Spectral gap of a quantum graph with 14 vertices and 14 wires

The wires are AB of length 1; AK, CD, CL, DE, DF, DG, EH, EM, GI, GJ, IJ of length 2; AC, IN of length 4. The Hamiltonian is −d²/dx², with ψ continuous and outgoing slopes that add up to zero at each vertex, so λ₁ = 0. Bound the gap λ₂. Which wire's length matters most?

Bounds are rounded outwards (lower ones down, upper ones up). Percentages and ratios come from the printed bounds.

Cutting AB, AC, AK, CD, CL, DE, DF, DG, EH, EM or IN disconnects the graph, so rearrangement compares it only with an interval of the same length 31 (Nicaise): λ₂ ≥ π²/961 ≥ 0.0102.

From above, take ψ linear on each wire, with A = 10, B = 10, C = 4, D = 0, E = 0, F = 0, G = −5, H = 0, I = −7, J = −6, K = 11, L = 5, M = 0, N = −9.

wire | ℓ | ∫ψ′² | ∫ψ | ∫ψ²
AB | 1 | 0 | 10 | 100
AC | 4 | 9 | 28 | 208
AK | 2 | 1/2 | 21 | 662/3
CD | 2 | 8 | 4 | 32/3
CL | 2 | 1/2 | 9 | 122/3
DE | 2 | 0 | 0 | 0
DF | 2 | 0 | 0 | 0
DG | 2 | 25/2 | −5 | 50/3
EH | 2 | 0 | 0 | 0
EM | 2 | 0 | 0 | 0
GI | 2 | 2 | −12 | 218/3
GJ | 2 | 1/2 | −11 | 182/3
IJ | 2 | 1/2 | −13 | 254/3
IN | 4 | 1 | −32 | 772/3
all | 31 | 69/2 | −1 | 1072

With its mean removed, λ₂ ≤ (69/2)/(1072 − (−1)²/31) = 713/22154 ≤ 0.03219.

On all such functions, ∫ψ′² − 0.03∫ψ² has the diagonal (1.68, 0.99, 1.17, 1.92, 1.44, 0.48, 1.44, 0.48, 1.17, 0.96, 0.48, 0.48, 0.48, 0.21) and the off-diagonals −1.005 for ℓ = 1, −0.51 for ℓ = 2 and −0.27 for ℓ = 4. Of its pivots 1.68, 0.389, 1.06, 1.67, 1.28, 0.306, 1.17, 0.257, 0.940, 0.148, 0.012, −2.55, 0.194, 0.019, one is negative, so these functions' gap exceeds 0.03. The rest of a general ψ vanishes at the vertices, adds its energy without a cross term, and costs at least π²/16. By Cauchy–Schwarz, 1/λ₂ ≤ 1/0.03 + 16/π², so λ₂ ≥ 0.02860. Dividing the wires into equal elements, the same two arguments give:

length | nodes | lower | upper | width/upper | time
1 | 31 | 0.030715 | 0.030812 | 0.31% | 3 ms
1/2 | 62 | 0.030728 | 0.030753 | 0.081% | 6 ms
1/4 | 124 | 0.0307318 | 0.0307379 | 0.020% | 10 ms
1/8 | 248 | 0.0307326 | 0.0307342 | 0.0052% | 50 ms

On a wire of length ℓ, a solution of energy k² is fixed by its end values, which allows an exact count. The number of levels below k² is Σ⌊kℓ/π⌋ plus the number of negative Gaussian pivots of the vertex matrix with diagonal Σ cot kℓ and off-diagonals −1/sin kℓ.

Here every kℓ is below π, so only the pivots count.

k | pivots, A to N | count
0.1753 | 9.56, 2.21, 6.01, 9.53, 7.31, 1.74, 6.63, 1.46, 5.33, 0.793, 0.024, −47.0, 1.01, 0.00024 | 1
0.17531 | 9.56, 2.21, 6.01, 9.53, 7.31, 1.74, 6.63, 1.46, 5.33, 0.793, 0.024, −47.3, 1.01, −5.4×10⁻⁵ | 2

The count alone gives 0.0307300 ≤ λ₂ ≤ 0.0307336, and its lower bound is 3.0 times the first one. The elements' best lower bound is sharper, so in all 0.0307326 ≤ λ₂ ≤ 0.0307336.

Shortening a wire cannot lower λ₂. Here each in turn loses a length of 1/2.

wire | trial ψ at its vertices | new λ₂ ≥ | new λ₂ ≤ | change of midpoint
AC | 10, 4 | 0.032643 | 0.032644 | +6.2%
DG | 0, −5 | 0.032921 | 0.032923 | +7.1%
CD | 4, 0 | 0.033194 | 0.033195 | +8.0%
GI | −5, −7 | 0.031719 | 0.031720 | +3.2%
IN | −7, −9 | 0.031765 | 0.031767 | +3.4%
AK | 10, 11 | 0.032411 | 0.032412 | +5.5%
CL | 4, 5 | 0.031010 | 0.031011 | +0.90%
GJ | −5, −6 | 0.031373 | 0.031374 | +2.1%
IJ | −7, −6 | 0.031373 | 0.031374 | +2.1%
AB | 10, 10 | 0.032273 | 0.032274 | +5.0%
DE | 0, 0 | 0.030736 | 0.030737 | +0.01%
DF | 0, 0 | 0.030734 | 0.030735 | +0.005%
EH | 0, 0 | 0.030735 | 0.030736 | +0.008%
EM | 0, 0 | 0.030735 | 0.030736 | +0.008%

Among these, the largest rise is 8.0%, for CD.